Ground-state phase diagram of the hard-core lattice gas on the breathing square lattice

The infinite breathing square lattice has sites (0,0), (3,0), (0,3), (3,3), repeated with periods (7,0) and (0,7), with metric R² = x² + y². Each site has an occupation n = 0 or 1, and H = Σ V nᵢnⱼ − Σ μ nᵢ, counting each pair once, with couplings labelled by symmetry class. No two particles may form a pair of class 1 or 2.

class | R² | example | pairs per site
1 | 9 | (0,0) to (3,0) | 1
2 | 16 | (−4,0) to (0,0) | 1
3 | 18 | (0,0) to (3,3) | 1/2
4 | 25 | (−4,0) to (0,3) | 1
5 | 32 | (−4,−4) to (0,0) | 1/2

Bound the ground-state energy per site, E₀, for all real V₃, V₄, V₅ and μ.

With spatial averages θ = ⟨n⟩ and P = ⟨nᵢnⱼ⟩, the energy per site is E = −μθ + (1/2)V₃P₃ + V₄P₄ + (1/2)V₅P₅. An inequality that holds in every state of a small cluster can be averaged over all the cluster's symmetry images. That makes it a linear constraint on these moments in any configuration, periodic or not. Below, a, b, c, … are the values on a cluster's sites, in order, and brackets give the classes of their pairs.

On the pair a (0,0), b (3,3) [in class 3], L₁ = ⟨b(1−a)⟩ = θ − P₃ ≥ 0.
On (−4,−4), (0,0) [in class 5], L₂ = ⟨a(1−b)⟩ = θ − P₅ ≥ 0.
On the 4-site cluster a (0,−4), b (−4,0), c (0,3), d (3,0) [cd in class 3; bc, da in 4; ab in 5], one of a ≠ b, b = c, c = d, d = a must fail. Their failure rates obey (1 − 2θ + 2P₅) + 2(2θ − 2P₄) + (2θ − 2P₃) ≥ 1, or L₃ = 2θ − P₃ − 2P₄ + P₅ ≥ 0.
On a (3,0), b (0,3), c (−4,0), d (0,−4) [ab in 3; bc, da in 4; cd in 5], one of a ≠ b, b = c, c = d, d = a must fail. Their failure rates obey (1 − 2θ + 2P₃) + 2(2θ − 2P₄) + (2θ − 2P₅) ≥ 1, or L₄ = 2θ + P₃ − 2P₄ − P₅ ≥ 0.
On the square a (−4,−4), b (0,−4), c (−4,0), d (0,0) [ab, ac, bd, cd excluded; ad, bc in 5], the integer N = a+b+c+d has ⟨N⟩ = 4θ and ⟨N²⟩ = 4θ + 4P₅, so (N−1)(N−2) ≥ 0 gives L₅ = 1 − 4θ + 2P₅ ≥ 0.
On the rectangle a (−4,0), b (0,0), c (−4,3), d (0,3) [ab, ac, bd, cd excluded; ad, bc in 4], N = a+b+c+d has ⟨N⟩ = 4θ and ⟨N²⟩ = 4θ + 4P₄, so (N−1)(N−2) ≥ 0 gives L₆ = 1 − 4θ + 2P₄ ≥ 0.
On the square a (0,0), b (3,0), c (0,3), d (3,3) [ab, ac, bd, cd excluded; ad, bc in 3], N = a+b+c+d has ⟨N⟩ = 4θ and ⟨N²⟩ = 4θ + 4P₃, so (N−1)(N−2) ≥ 0 gives L₇ = 1 − 4θ + 2P₃ ≥ 0.

These, with the obvious P₃ ≥ 0, P₄ ≥ 0 and P₅ ≥ 0, enclose a polytope with 9 vertices. As E is linear, its least value at a vertex bounds E₀ from below.

vertex | k with Lₖ = 0 | θ | P₃ | P₄ | P₅ | E
I | 1, 2, 3, 4, 5, 6, 7 | 1/2 | 1/2 | 1/2 | 1/2 | (V₃ + 2V₄ + V₅ − 2μ)/4
II | 5, 6, 7 | 1/4 | 0 | 0 | 0 | −μ/4
III | 1, 2, 3, 4 | 0 | 0 | 0 | 0 | 0
IV | 1, 3, 5 | 1/4 | 1/4 | 1/8 | 0 | (V₃ + V₄ − 2μ)/8
V | 1, 2, 6 | 1/4 | 1/4 | 0 | 1/4 | (V₃ + V₅ − 2μ)/8
VI | 3, 4, 5, 7 | 1/4 | 0 | 1/4 | 0 | (V₄ − μ)/4
VII | 2, 4, 7 | 1/4 | 0 | 1/8 | 1/4 | (V₄ + V₅ − 2μ)/8
VIII | 1, 5, 6 | 1/4 | 1/4 | 0 | 0 | (V₃ − 2μ)/8
IX | 2, 6, 7 | 1/4 | 0 | 0 | 1/4 | (V₅ − 2μ)/8

Periodic structures realize these:
I: particles only where x + y ≡ 0, 6 mod 7 (4-site cell).
II: particles only where x + y ≡ 0 mod 7 (4-site cell).
III: the empty lattice.
IV: particles only where 2x + y ≡ 0, 9 mod 14 (8-site cell).
V: particles only where x + y ≡ 0, 6 mod 14 (8-site cell).
VI: particles only where x − y ≡ 3, 4 mod 14 (8-site cell).
VII: particles only where 2x + y ≡ 0, 2 mod 14 (8-site cell).
VIII: particles only at (7,−4), (0,0), (3,3), (−4,7), with periods (14,0), (0,14) (16-site cell).
IX: particles only at (−4,−4), (0,0), (7,3), (3,7), with periods (14,0), (0,14) (16-site cell).

As all 9 are realized, the bound is always exact. A realized vertex is a ground state wherever no adjacent vertex (in brackets) is lower, for example:
VII: 2V₃ + 3V₄ + V₅ ≥ 2μ (I), 2μ ≥ V₄ + V₅ (III), V₄ ≥ V₅ (VI), V₄ ≤ 0 (IX).
VIII: V₃ + 4V₄ + 2V₅ ≥ 2μ (I), V₃ ≤ 0 (II), 2μ ≥ V₃ (III), V₄ ≥ 0 (IV), V₅ ≥ 0 (V).
IX: 2V₃ + 4V₄ + V₅ ≥ 2μ (I), V₅ ≤ 0 (II), 2μ ≥ V₅ (III), V₃ ≥ 0 (V), V₄ ≥ 0 (VII).

The last table starts from the box in which each moment has its own range, and admits the Lₖ by cluster size. It counts the region's vertices and those that a structure realizes. The searches whose results were kept took 0.01 s, with candidate clusters and inequalities already listed.

inequalities | vertices | realized | relative volume
none | 16 | 1 | 614
up to 2 sites | 10 | 1 | 205
up to 4 sites | 9 | 9 | 1.00